Exactly solvable pieces for the spin-5/2 Heisenberg model on the triangle-decorated honeycomb lattice, J = (1, 1)

Spins 5/2 sit on the infinite honeycomb lattice with an extra site joined to both ends of every bond. Its 2D cell has five sites (A1, A2, B1 to B3), and A2(−1,0) is A2 shifted by (−1,0) cells. Each cell's nine bonds form two symmetry classes:
class 1, J₁ = 1: A1–A2, A1–A2(−1,0), A1–A2(0,−1) (original bonds, making a connected net)
class 2, J₂ = 1: A1–B1(0,−1), A1–B2, A1–B3(−1,0), A2–B1, A2–B2, A2–B3 (making a connected net)
H = Σ J Sᵢ·Sⱼ counts each bond once, with ħ = 1. Bound the ground-state energy per site, e.

Decimal bounds are rounded outwards (lower ones down, upper ones up). Gaps and percentages come from the printed numbers.

Let cₖ be the mean of ⟨S·S⟩ over class k. The classes have 3/5 and 6/5 bonds per site, so e = (3/5)c₁ + (6/5)c₂. An operator inequality on a small piece, averaged over its symmetry copies, constrains c₁ and c₂ in any state. Minimizing e under such constraints gives a lower bound. A piece's sites are numbered as listed, and a sum of spins shares its letter with its quantum number.

Single bonds allow −35/4 ≤ c₁, c₂ ≤ 25/4, so e ≥ −63/4, with the optimum c = (−35/4, −35/4).

Stars.
(a) On the four-arm star {A1, A2, B2, B1(0,−1), B3(−1,0)}, K = S₂+S₃+S₄+S₅ and T = S₁+K give S₁·K = (1/2)T(T+1) − (1/2)K(K+1) − 35/8, with minimum −55/2 at (K, T) = (10, 15/2) (next −25 at (9, 13/2), then −45/2 at (8, 11/2)). Its bonds 1–2 (class 1) and 1–3, 1–4, 1–5 (class 2) give c₁ + 3c₂ ≥ −55/2, which the last optimum's −35 violates.
(b) On the six-arm star {A1, A2, B2, A2(−1,0), A2(0,−1), B1(0,−1), B3(−1,0)}, K = S₂+…+S₇ and T = S₁+K give S₁·K = (1/2)T(T+1) − (1/2)K(K+1) − 35/8, with minimum −40 at (K, T) = (15, 25/2) (next −75/2 at (14, 23/2), then −35 at (13, 21/2)). Its bonds 1–2, 1–4, 1–5 (class 1) and 1–3, 1–6, 1–7 (class 2) give 3c₁ + 3c₂ ≥ −40, which the last optimum's −105/2 violates.
By (a) and (b), e = (3/10)(c₁ + 3c₂) + (1/10)(3c₁ + 3c₂) ≥ −33/4 − 4 = −49/4, now at c = (−25/4, −85/12).

Simplices.
(c) On the triangle {A1, A2, B2}, T = S₁+S₂+S₃ gives S₁·S₂ + S₁·S₃ + S₂·S₃ = (1/2)T(T+1) − 105/8, with minimum −51/4 at T = 1/2 (next −45/4 at 3/2, then −35/4 at 5/2). Its bonds 1–2 (class 1) and 1–3, 2–3 (class 2) give c₁ + 2c₂ ≥ −51/4, which the last optimum's −245/12 violates.
By (c), e = (3/5)(c₁ + 2c₂) ≥ −153/20, now at c = (−85/12, −17/6).

Pieces with weighted inner bonds.
(d) On the three-triangle windmill {A1, A2, B2, A2(−1,0), B3(−1,0), A2(0,−1), B1(0,−1)}, K = S₂+S₃, L = S₄+S₅, M = S₆+S₇, N = K+L+M and T = S₁+N give 4S₁·N + 5S₆·S₇ + 5S₄·S₅ + 5S₂·S₃ = 2T(T+1) − 2N(N+1) + (5/2)M(M+1) + (5/2)L(L+1) + (5/2)K(K+1) − 595/4, with minimum −625/4 at (K, L, M, N, T) = (1, 1, 1, 3, 1/2), (1, 1, 2, 4, 3/2), (1, 2, 2, 5, 5/2) and (2, 2, 2, 6, 7/2) (next −605/4), up to swapping like groups of sites. Its bonds 1–2, 1–4, 1–6 (class 1) and 1–3, 1–5, 1–7, 2–3, 4–5, 6–7 (class 2), counted with their weights, give 12c₁ + 27c₂ ≥ −625/4, which the last optimum's −323/2 violates.
(e) On the three-triangle windmill {A1, A2, B2, A2(−1,0), B3(−1,0), A2(0,−1), B1(0,−1)}, K = S₂+S₃, L = S₄+S₅, M = S₆+S₇, N = K+L+M and T = S₁+N give 6S₁·N + 5S₆·S₇ + 5S₄·S₅ + 5S₂·S₃ = 3T(T+1) − 3N(N+1) + (5/2)M(M+1) + (5/2)L(L+1) + (5/2)K(K+1) − 315/2, with minimum −765/4 at (K, L, M, N, T) = (2, 2, 2, 6, 7/2), (2, 2, 3, 7, 9/2), (2, 3, 3, 8, 11/2) and (3, 3, 3, 9, 13/2) (next −745/4), up to swapping like groups of sites. Its bonds 1–2, 1–4, 1–6 (class 1) and 1–3, 1–5, 1–7, 2–3, 4–5, 6–7 (class 2), counted with their weights, give 18c₁ + 33c₂ ≥ −765/4, which the last optimum's −221 violates.
By (d) and (e), e = (1/50)(12c₁ + 27c₂) + (1/50)(18c₁ + 33c₂) ≥ −25/8 − 153/40 = −139/20, now at c = (−1/12, −23/4).

Trial states give upper bounds.
Point the spins in a plane, with A1 at 0°, A2 at 120°, B1 at 240°, B2 at 240°, B3 at 240° in every cell. Then c₁ = (25/4)cos 120° and c₂ = (25/4)cos 120°, so e ≤ −45/8 = −5.625.
Put B1, B2 and B3 down and A1 and A2 up in every cell. Then 0 of 3 and 6 of 6 bonds are antiparallel, so c = (25/4, −25/4) and e ≤ −15/4 = −3.75.
On each antiparallel bond, with i up and j down, now apply exp(−2iθ SˣᵢSʸⱼ), and write s = sin θ, u = cos θ. These gates commute, and a partner of spin S shortens a site's mean spin by u^(2S). Summing 2S over a site's partners gives m = 15 (A1, A2) and 10 (B1, B2, B3). With g = uᵐ⁻¹, a gated bond's ⟨S·S⟩ is multiplied by gᵢgⱼ + s(gᵢ + gⱼ), and any other's by u^(2S) for each partner that its ends don't share:
  c₁ = (25/4)u²⁰
  c₂ = −(25/4)u²³ − (25/4)su⁹ − (25/4)su¹⁴
At s = 0.14, c ≈ (5.12759, −6.53979) and e ≤ −4.7711.
Or isolate the 5-site piece {A2, B1, B3, A1, B2}, repeated in every cell. Rotation-averaged ground states make all other bonds vanish. On {A2, B1, B3, A1, B2}, K = S₄+S₅, L = S₂+S₃+K and T = S₁+L give S₁·L + S₄·S₅ = (1/2)T(T+1) − (1/2)L(L+1) + (1/2)K(K+1) − 105/8, with minimum −103/4 at (K, L, T) = (2, 7, 9/2). So e ≤ (−103/4)/5 = −103/20 = −5.15.

Each row keeps the pieces above it, except in the last column. Gaps run from the exact fractions above to the −45/8 of the coplanar state, relative to its magnitude.
pieces added | inequalities kept for these pieces (the strongest for each left side) | e ≥ | gap | e ≥ from these and single bonds
single bonds | 4 | −15.7500 | 180% | −15.7500
stars | 7 | −12.2500 | 118% | −12.2500
simplices | 1 | −7.6500 | 36% | −7.6500
pieces with weighted inner bonds | 60 | −6.9500 | 24% | −6.9500
Of the inequalities kept in all rows together, 63 aren't printed above, as no bound in the table needs them.

So −6.9500 ≤ e ≤ −5.6250. The coplanar state, with c = (−25/8, −25/8), leaves slack 275/8 in (d) and 255/8 in (e). Multiplied by 1/50 and 1/50, that is 52% and 48% of the gap of 53/40. With e ≤ −45/8, the inequalities above force −8.565 ≤ c₂ ≤ −0.312.

Varying J₂ alone also uses:
  3c₁ ≥ −85/4, from equal weights on the three-arm star {A1, A2, A2(−1,0), A2(0,−1)}
  c₁ + 4c₂ ≥ −95/4, from weights 2 (1–2, 1–3) and 1 (2–3) on the triangle {B1, A2, A1(0,1)}
  5c₁ + 16c₂ ≥ −375/4, from weights 8 (1–2, 1–3) and 5 (2–3) on the triangle {B1, A2, A1(0,1)}
  24c₁ + 39c₂ ≥ −965/4, from weights 8 (1–2, 1–3, 1–4, 1–5, 1–6, 1–7) and 5 (2–3, 4–5, 6–7) on the three-triangle windmill {A1, A2, B2, A2(−1,0), B3(−1,0), A2(0,−1), B1(0,−1)}
The bound is then a broken line:
J₂ | optimal c | e ≥
0 to 13/16 | (−85/12, −95/52) | −17/4 − (57/26)J₂
13/16 to 11/12 | (−67/12, −11/4) | −67/20 − (33/10)J₂
11/12 to 9/8 | (−1/12, −23/4) | −1/20 − (69/10)J₂
9/8 to 8/5 | (125/228, −1375/228) | 25/76 − (275/38)J₂
8/5 to 2 | (5/4, −25/4) | 3/4 − (15/2)J₂